Testing a trial state with one node for a well between two plateaus

(a) A particle on the line has H = −d²/dx² + V with V = −tanh⁴x + 2 tanh³x + 20 tanh²x (ħ²/2m = 1). E₀ < E₁ < … are its levels. Put t = tanh x ∈ (−1, 1), so that t′ = 1 − t² and V = −t⁴ + 2t³ + 20t², which tends to 17 on the left and 21 on the right. The state ψ = (1/4 + t)φ with φ = sech⁴x has as many nodes as the eigenfunction of E₁, and mean energy C. Prove or refute the claim E₁ ≤ C.
(b) A particle on the line has H = −d²/dx² + V with V = −4 tanh⁴x + 2 tanh³x + 20 tanh²x (ħ²/2m = 1). Put t = tanh x ∈ (−1, 1), so that t′ = 1 − t² and V = −4t⁴ + 2t³ + 20t², which tends to 14 on the left and 18 on the right. The rest is as in (a).

Bounds are rounded outwards (lower ones down, upper ones up), and C is rounded towards E₁. Gaps and percentages come from the rounded numbers as printed.

(a) The variational principle covers the trial state only if it is orthogonal to the exact lowest state. Here ψ′/φ = −5t² − t + 1. Averaging over the normalized φ², (n + 8)⟨tⁿ⁺¹⟩ = n⟨tⁿ⁻¹⟩, so ⟨t⟩ = 0, ⟨t²⟩ = 1/9, ⟨t³⟩ = 0, ⟨t⁴⟩ = 1/33, ⟨t⁵⟩ = 0 and ⟨t⁶⟩ = 5/429. Then
  norm = ⟨t² + t/2 + 1/16⟩ = 1/9 + 1/16 = 25/144
  kinetic = ⟨25t⁴ + 10t³ − 9t² − 2t + 1⟩ = 25/33 − 1 + 1 = 25/33
  potential = ⟨−t⁶ + 3t⁵/2 + 335t⁴/16 + 81t³/8 + 5t²/4⟩ = −5/429 + 335/528 + 5/36 = 15685/20592
so C = (25/33 + 15685/20592)/(25/144) = 6257/715 < 8.752.

The Rosen–Morse potential V₀ = 667t²/36 + 23t/18 has levels eₙ = 667/36 − (23/6 − n)² − (529/1296)/(23/6 − n)² while 23/6 − n > √23/6, and a continuum from 69/4. Since
  V − V₀ + 1/4 = −t⁴ + 2t³ + 53t²/36 − 23t/18 + 1/4 = (t + 1)[(t − 1/3)²(141/64 − t) + (25/192)(t + 1/5)²] ≥ 0
min–max gives E₁ ≥ 108713/10404 − 1/4 = 26528/2601. That exceeds C, so the claim is false.

A second Ritz value is always an upper bound. Take φ = e^(−x/4) sech³x and the orthogonal χ = (t + 1/12)φ. Matrix elements are taken as (g, Hh) = ∫(g′h′ + Vgh). Averaging over the normalized φ², (n + 6)⟨tⁿ⁺¹⟩ = n⟨tⁿ⁻¹⟩ − (1/2)⟨tⁿ⟩, so ⟨t⟩ = −1/12, ⟨t²⟩ = 25/168, ⟨t³⟩ = −27/896, ⟨t⁴⟩ = 827/16128, ⟨t⁵⟩ = −943/64512 and ⟨t⁶⟩ = 1031/43008. Then
  (φ, Hφ) = ⟨−t⁴ + 2t³ + 29t² + 3t/2 + 1/16⟩ = −827/16128 − 27/448 + 725/168 − 1/8 + 1/16 = 66793/16128
  (φ, Hχ) = ⟨−t⁵ + 23t⁴/12 + 193t³/6 + 25t²/6 − 45t/16 − 47/192⟩ = 943/64512 + 19021/193536 − 1737/1792 + 625/1008 + 15/64 − 47/192 = −23881/96768
  (χ, Hχ) = ⟨−t⁶ + 11t⁵/6 + 5231t⁴/144 + 529t³/72 − 67t²/9 − 47t/48 + 2209/2304⟩ = −1031/43008 − 10373/387072 + 4326037/2322432 − 1587/7168 − 1675/1512 + 47/576 + 2209/2304 = 3537313/2322432
  ‖χ‖² = ⟨t² + t/6 + 1/144⟩ = 25/168 − 1/72 + 1/144 = 143/1008
The Ritz values solve (E − 66793/16128)(E − 272101/25344) = 3988127/9289728, so E₀ ≤ 146635/19712 − √((18281/5544)² + 3988127/9289728) < 4.077 and E₁ ≤ 146635/19712 + √((18281/5544)² + 3988127/9289728) < 10.801.

So 10.199 ≤ E₁ ≤ 10.801, a gap of 8.8% of the spacing E₁ − E₀ (6.83). Numerically (uncertified) E₁ ≈ 10.7884. On the same scale the lower bound misses it by 8.6%, and the upper by 0.18%.

(b) Here ψ′/φ = −5t² − t + 1. Averaging over the normalized φ², (n + 8)⟨tⁿ⁺¹⟩ = n⟨tⁿ⁻¹⟩, so ⟨t⟩ = 0, ⟨t²⟩ = 1/9, ⟨t³⟩ = 0, ⟨t⁴⟩ = 1/33 and ⟨t⁶⟩ = 5/429. Then
  norm = ⟨t² + t/2 + 1/16⟩ = 1/9 + 1/16 = 25/144
  kinetic = ⟨25t⁴ + 10t³ − 9t² − 2t + 1⟩ = 25/33 − 1 + 1 = 25/33
  potential = ⟨−4t⁶ + 83t⁴/4 + 81t³/8 + 5t²/4⟩ = −20/429 + 83/132 + 5/36 = 928/1287
so C = (25/33 + 928/1287)/(25/144) = 2768/325 < 8.517.

The Rosen–Morse potential V₀ = 63t²/4 + 7t/4 has levels eₙ = 63/4 − (7/2 − n)² − (49/64)/(7/2 − n)² while 7/2 − n > √14/4, and a continuum from 14. Since
  V − V₀ + 1/4 = −4t⁴ + 2t³ + 17t²/4 − 7t/4 + 1/4 = (t − 1/5)²[(t + 1)(22/5 − 4t) + 17/100] + (31t/500 + 42/625) ≥ 0
min–max gives E₁ ≥ 3751/400 − 1/4 = 3651/400. That exceeds C, so the claim is false.

Take φ = e^(−x/4) (sech x)^(5/2) and the orthogonal χ = (t + 1/10)φ. Averaging over the normalized φ², (n + 5)⟨tⁿ⁺¹⟩ = n⟨tⁿ⁻¹⟩ − (1/2)⟨tⁿ⟩, so ⟨t⟩ = −1/10, ⟨t²⟩ = 7/40, ⟨t³⟩ = −23/560, ⟨t⁴⟩ = 611/8960, ⟨t⁵⟩ = −79/3584 and ⟨t⁶⟩ = 2523/71680. Then
  (φ, Hφ) = ⟨−4t⁴ + 2t³ + 105t²/4 + 5t/4 + 1/16⟩ = −611/2240 − 23/280 + 147/32 − 1/8 + 1/16 = 1871/448
  (φ, Hχ) = ⟨−4t⁵ + 8t⁴/5 + 579t³/20 + 33t²/8 − 37t/16 − 39/160⟩ = 79/896 + 611/5600 − 13317/11200 + 231/320 + 37/160 − 39/160 = −253/896
  (χ, Hχ) = ⟨−4t⁶ + 6t⁵/5 + 3261t⁴/100 + 188t³/25 − 51t²/8 − 39t/40 + 1521/1600⟩ = −2523/17920 − 237/8960 + 1992471/896000 − 1081/3500 − 357/320 + 39/400 + 1521/1600 = 301081/179200
  ‖χ‖² = ⟨t² + t/5 + 1/100⟩ = 7/40 − 1/50 + 1/100 = 33/200
The Ritz values solve (E − 1871/448)(E − 27371/2688) = 145475/301056, so E₀ ≤ 38597/5376 − √((16145/5376)² + 145475/301056) < 4.097 and E₁ ≤ 38597/5376 + √((16145/5376)² + 145475/301056) < 10.263.

So 9.127 ≤ E₁ ≤ 10.263, a gap of 18% of the spacing E₁ − E₀ (6.39). Numerically (uncertified) E₁ ≈ 10.2523. On the same scale the lower bound misses it by 18%, and the upper by 0.17%.